A two-dimensional exciton in a trap: a lower bound from the local energy, built term by term

Particles 1 and 2 move in the xy plane with masses 1 and 1 and charges −1 and 1, around a fixed centre. The distances of 1 and 2 from the centre are a and b, and from each other u. Throughout, ∇² stands for Σ∇ᵢ²/mᵢ and ∇f·∇g for Σ∇ᵢf·∇ᵢg/mᵢ, summed over the moving particles. Harmonic traps of frequencies 6 and 2 pull 1 and 2 towards the centre. E is the ground-state energy. In units with ħ = 1, in which the Coulomb energy of unit charges at unit distance is 1,
  H = −∇²/2 + V, with V = −1/u + 18a² + 2b².
A large variational calculation gives E ≈ 5.36993 (computed). The task is to prove a lower bound without a basis set.

The configurations are |a − b| ≤ u ≤ a + b. The cosines of the triangle's angles at 1, 2 and the centre are c₁ = (a² + u² − b²)/(2au), c₂ = (b² + u² − a²)/(2bu) and c = (a² + b² − u²)/(2ab). The lowest state is unique and has no nodes, so it is a function of a, b and u. With Δ = ∇²,
  |∇a|² = 1, |∇b|² = 1, |∇u|² = 2, ∇a·∇b = 0, ∇a·∇u = c₁, ∇b·∇u = c₂, Δa = 1/a, Δb = 1/b, Δu = 2/u.

The local energy of φ = exp(−S) is
  W = Hφ/φ = V + ΔS/2 − |∇S|²/2.
For any state ψ of this form, integration by parts gives ⟨ψ|H − W|ψ⟩ = ∫|∇ψ − ψ∇φ/φ|²/2 ≥ 0, so E ≥ inf W (Barta's inequality). Here S must be finite inside the region. It may have cusps, but no kink across a surface, which would add a delta function to W. W is concave in the coefficients of S, so optimizing them is a convex problem with one constraint for each configuration, and only a few constraints are active. Adding a multiple of f to S changes W at the rate Δf/2 − ∇S·∇f. It can raise the best bound by at most its coefficient times the sum of these rates, weighted by the active constraints' Lagrange multipliers. Limits are for ε → 0⁺. Where W diverges, the constraint is that its leading coefficient is not negative, and the rates are those of that coefficient. The rates use the printed coefficients. Multipliers and optimized values are only computed. The multipliers add up to 1, apart from those where W diverges, and negligible ones are left out. “Proved” means that W ≥ the bound, with its denominators cleared, was verified rigorously for all configurations by Bernstein subdivision. Proved bounds are rounded down, and the gaps and their percentages come from the bounds and E as printed.

Start with S = αu + βa² + γb², for which
  W = (α − 1)/u − α² + 2β + 2γ + 2(9 − β²)a² − 2αβac₁ + 2(1 − γ²)b² − 2αγbc₂.
With γ = 0.7, β = 2.4 and α = 1, E ≥ 3.83 is proved, which leaves a gap of 1.5 to the computed E.
At the optimum, the active constraints are:
  (1) a = 0.365, b = 0.572, u = 0.937 (in line on opposite sides of the centre): multiplier 1
  (2) a = ε, b = 2ε, u = ε (both at the centre, in line on the same side of the centre): εW → α − 1, multiplier 3.4

Each new term comes from a scan of simple ones, with constants sized from the variational wave function. Every candidate in turn is added, with all the coefficients roughly optimized, and one is picked by how much of the gap it closes, with a penalty for a long Δf. The other candidates shown are sampled afterwards, favouring those that gain, but leaving out any that beat it or nearly tie. Pairs of the candidates shown are tried too, though some may be skipped. A pair is kept only if it looks clearly better than those tried that include the term picked and have no tiny coefficient. The search also tries dropping a term that it added earlier, or changing any constant in it. These tries are reported only when they are adopted.

Round 1. About 180 candidates are tried for a term δf, including these:
  f = ln(1 + a + b − u), Δf = 1/(a(1 + a + b − u)) + 1/(b(1 + a + b − u)) − 2/(u(1 + a + b − u)) − 2(2 − c₁ − c₂)/(1 + a + b − u)². It makes εW → δ/2 at a = 0.5 + ε, b = ε, u = 0.5, so δ ≥ 0.
  f = ln(2 + u), Δf = 2/(u(2 + u)) − 2/(2 + u)².
  f = au/(3 + a + u)², Δf = 2a/(u(3 + a + u)²) + u/(a(3 + a + u)²) + 2c₁/(3 + a + u)² − 4a(3 + c₁)/(3 + a + u)³ − 2u(3 + 2c₁)/(3 + a + u)³ + 6au(3 + 2c₁)/(3 + a + u)⁴. It makes εW → δ/49 at a = ε, b = 0.5 + ε, u = 0.5, so δ ≥ 0.
  f = (b − u)²/(3 + b + u)³, Δf = 2(b − u)/(b(3 + b + u)³) − 4(b − u)/(u(3 + b + u)³) + 2(3 − 2c₂)/(3 + b + u)³ − 3(b − u)²/(b(3 + b + u)⁴) − 6(b − u)²/(u(3 + b + u)⁴) + 12(b − u)/(3 + b + u)⁴ + 12(3 + 2c₂)(b − u)²/(3 + b + u)⁵. It makes εW → −34δ/2401 at a = 0.5 + ε, b = ε, u = 0.5, so δ ≤ 0.
  f = (b − u)²/(3 + b + u), Δf = 2(b − u)/(b(3 + b + u)) − 4(b − u)/(u(3 + b + u)) + 2(3 − 2c₂)/(3 + b + u) − (b − u)²/(b(3 + b + u)²) − 2(b − u)²/(u(3 + b + u)²) + 4(b − u)/(3 + b + u)² + 2(3 + 2c₂)(b − u)²/(3 + b + u)³. It makes εW → −15δ/98 at a = 0.5 + ε, b = ε, u = 0.5, so δ ≤ 0.
  f = ln(0.1 + a + b − u), Δf = 1/(a(0.1 + a + b − u)) + 1/(b(0.1 + a + b − u)) − 2/(u(0.1 + a + b − u)) − 2(2 − c₁ − c₂)/(0.1 + a + b − u)². It makes εW → 5δ at a = 0.5 + ε, b = ε, u = 0.5, so δ ≥ 0.
  f = u²/(5 + a + b + u), Δf = 8/(5 + a + b + u) − u²/(a(5 + a + b + u)²) − u²/(b(5 + a + b + u)²) − 2u(5 + 2c₁ + 2c₂)/(5 + a + b + u)² + 4u²(2 + c₁ + c₂)/(5 + a + b + u)³. It makes εW → −δ/288 at a = 0.5 + ε, b = ε, u = 0.5, so δ ≤ 0.
With all the coefficients optimized again:
  f | rates at (1), (2) | weighted sum | best δ | bound
  ln(1 + a + b − u) | 1.2, −0.25 | 0.35 | no gain (meaning under about 1% of what is left to gain)
  ln(2 + u) | −1.3, 0.5 | 0.4 | 2.1 | 4.65
  au/(3 + a + u)² | −0.10, 0 | −0.1 | no gain
  (b − u)²/(3 + b + u)³ | −0.0084, 0 | −0.0084 | −4.3 | 3.88
  (b − u)²/(3 + b + u) | −0.19, 0 | −0.19 | −0.40 | 3.92
  ln(0.1 + a + b − u) | 12, −2.5 | 3.5 | no gain
  u²/(5 + a + b + u) | −0.69, 0 | −0.69 | −1.3 | 4.62
Keep ln(2 + u), so that S = αu + βa² + γb² + δ ln(2 + u).
With δ = 2, γ = 0.98, β = 2.64 and α = 0.009, E ≥ 4.64 is proved, which leaves a gap of 0.73.
At the optimum, the active constraints are:
  (1) a = 0.385, b = 0.173, u = 0.212 (in line on the same side of the centre): multiplier 0.8
  (2) a = 0.24, b = 1.53, u = 1.77 (in line on opposite sides of the centre): multiplier 0.2

Round 2. About 180 candidates are tried for a term ηf, including these:
  f = ab/(3 + a + b), Δf = a/(b(3 + a + b)) + b/(a(3 + a + b)) − 3a/(3 + a + b)² − 3b/(3 + a + b)² + 4ab/(3 + a + b)³. It makes εW → η/14 at a = 0.5 + ε, b = ε, u = 0.5, so η ≥ 0.
  f = a²/(5 + a + b + u), Δf = 4/(5 + a + b + u) − a²/(b(5 + a + b + u)²) − 2a²/(u(5 + a + b + u)²) − a(5 + 4c₁)/(5 + a + b + u)² + 4a²(2 + c₁ + c₂)/(5 + a + b + u)³. It makes εW → −η/288 at a = 0.5 + ε, b = ε, u = 0.5, so η ≤ 0.
  f = (a − b)/(2 + u), Δf = 1/(a(2 + u)) − 1/(b(2 + u)) − 2(a − b)/(u(2 + u)²) + 2(c₂ − c₁)/(2 + u)² + 4(a − b)/(2 + u)³. It makes εW → −η/5 at a = 0.5 + ε, b = ε, u = 0.5, and εW → η/5 at a = ε, b = 0.5 + ε, u = 0.5, so η = 0.
  f = a²/(1 + a + b + u), Δf = 4/(1 + a + b + u) − a²/(b(1 + a + b + u)²) − 2a²/(u(1 + a + b + u)²) − a(5 + 4c₁)/(1 + a + b + u)² + 4a²(2 + c₁ + c₂)/(1 + a + b + u)³. It makes εW → −η/32 at a = 0.5 + ε, b = ε, u = 0.5, so η ≤ 0.
  f = au/(a + b + u), Δf = (a⁴ + 2a³b − 2a³u + 2a²b² − 2ab²u − b⁴ + 2b²u² + bu³)/(abu(a + b + u)²). It makes εW → −η/8 at a = 0.5 + ε, b = ε, u = 0.5, and εW → η/4 at a = ε, b = 0.5 + ε, u = 0.5, so η = 0.
  f = ln(2 + b² + u²), Δf = 4(6 + a² + b²)/(2 + b² + u²)².
  f = ln(0.2 + a² + u²), Δf = 20(3 + 5a² + 5b²)/(1 + 5a² + 5u²)².
With all the coefficients optimized again:
  f | rates at (1), (2) | weighted sum | best η | bound
  ab/(3 + a + b) | 0.24, −0.097 | 0.17 | 0.12 | 4.66
  a²/(5 + a + b + u) | −0.10, 0.13 | −0.054 | −2.1 | 4.76
  a²/(1 + a + b + u) | −0.68, 0.23 | −0.50 | −0.53 | 4.80
  ln(2 + b² + u²) | 2.2, −3.7 | 1.0 | 0.37 | 4.76
  ln(0.2 + a² + u²) | 0.50, −5.3 | −0.66 | −0.043 | 4.66
Keep a²/(1 + a + b + u), so that S = αu + βa² + γb² + δ ln(2 + u) + ηa²/(1 + a + b + u).
With η = −0.5, δ = 2.3, γ = 1, β = 2.9 and α = −0.14, E ≥ 4.77 is proved, which leaves a gap of 0.60.
At the optimum, the active constraints are:
  (1) a = 0.345, b = 0.218, u = 0.563 (in line on opposite sides of the centre): multiplier 0.82
  (2) a = 0.03, b = 0.03, u = 0.06 (in line on opposite sides of the centre): multiplier 0.12
  (3) a = 0.8, b = 0.6, u = 0.2 (in line on the same side of the centre): multiplier 0.06
  (4) a = ε, b = 1/ε + ε, u = 1/ε (particle 1 at the centre, particle 2 far away, in line on the same side of the centre): ε²W → 2 − 2γ², multiplier 0.38

Round 3. About 180 candidates are tried for a term ζf, including these:
  f = ln(0.2 + a²), Δf = 20/(1 + 5a²)².
  f = (a − b)/(3 + a + b), Δf = −(9 + 9a + 9b + 2a² + 2b²)(a − b)/(ab(3 + a + b)³). It makes εW → 8ζ/49 at a = ε, b = 0.5 + ε, u = 0.5, so ζ ≥ 0.
  f = b²/(5 + a + b + u), Δf = 4/(5 + a + b + u) − b²/(a(5 + a + b + u)²) − 2b²/(u(5 + a + b + u)²) − b(5 + 4c₂)/(5 + a + b + u)² + 4b²(2 + c₁ + c₂)/(5 + a + b + u)³. It makes εW → −ζ/288 at a = ε, b = 0.5 + ε, u = 0.5, so ζ ≤ 0.
  f = 1/(3 + b + u), Δf = −1/(b(3 + b + u)²) − 2/(u(3 + b + u)²) + 2(3 + 2c₂)/(3 + b + u)³.
  f = u²/(5 + a + b + u). It makes εW → −ζ/288 at a = ε, b = 0.5 + ε, u = 0.5, so ζ ≤ 0.
  f = b(u − a)/(3 + a + u). It makes εW → −4ζ/49 at a = ε, b = 0.5 + ε, u = 0.5, so ζ ≤ 0.
  f = ln(1 + b²), Δf = 4/(1 + b²)².
With all the coefficients optimized again:
  f | rates at (1), (2), (3), (4) | weighted sum | best ζ | bound
  ln(0.2 + a²) | −1.7, 9.6, −9.6, 0 | −0.82 | −0.023 | 4.81
  (a − b)/(3 + a + b) | −0.62, −0.029, −1.1, 0 | −0.58 | no gain
  b²/(5 + a + b + u) | 0.22, 0.37, 0.29, 0 | 0.24 | no gain
  1/(3 + b + u) | 0.16, −3.0, −0.016, 0 | −0.23 | −0.69 | 4.83
  u²/(5 + a + b + u) | −0.144, 0.706, 0.287, 0 | −0.016 | −1.1 | 4.82
  b(u − a)/(3 + a + u) | 0.25, 0.46, 0.16, 0 | 0.27 | no gain
  ln(1 + b²) | 1.3, 1.9, 0.82, 0 | 1.3 | 0.14 | 4.90
Keep ln(1 + b²), so that S = αu + βa² + γb² + δ ln(2 + u) + ηa²/(1 + a + b + u) + ζ ln(1 + b²).
With ζ = 0.14, η = −0.5, δ = 3, γ = 1, β = 2.895 and α = −0.47, E ≥ 4.88 is proved, which leaves a gap of 0.49.
The search went further, but those steps are left out, as each gained little or was not proved.

In all, S = −0.47u + 2.895a² + b² + 3 ln(2 + u) − 0.5a²/(1 + a + b + u) + 0.14 ln(1 + b²)
gives E ≥ 4.88. The gap is 32% of the first one. Optimized, all the terms give 4.90, and leaving out one that was added earlier would give:
  without ln(2 + u): 3.97
  without a²/(1 + a + b + u): 4.75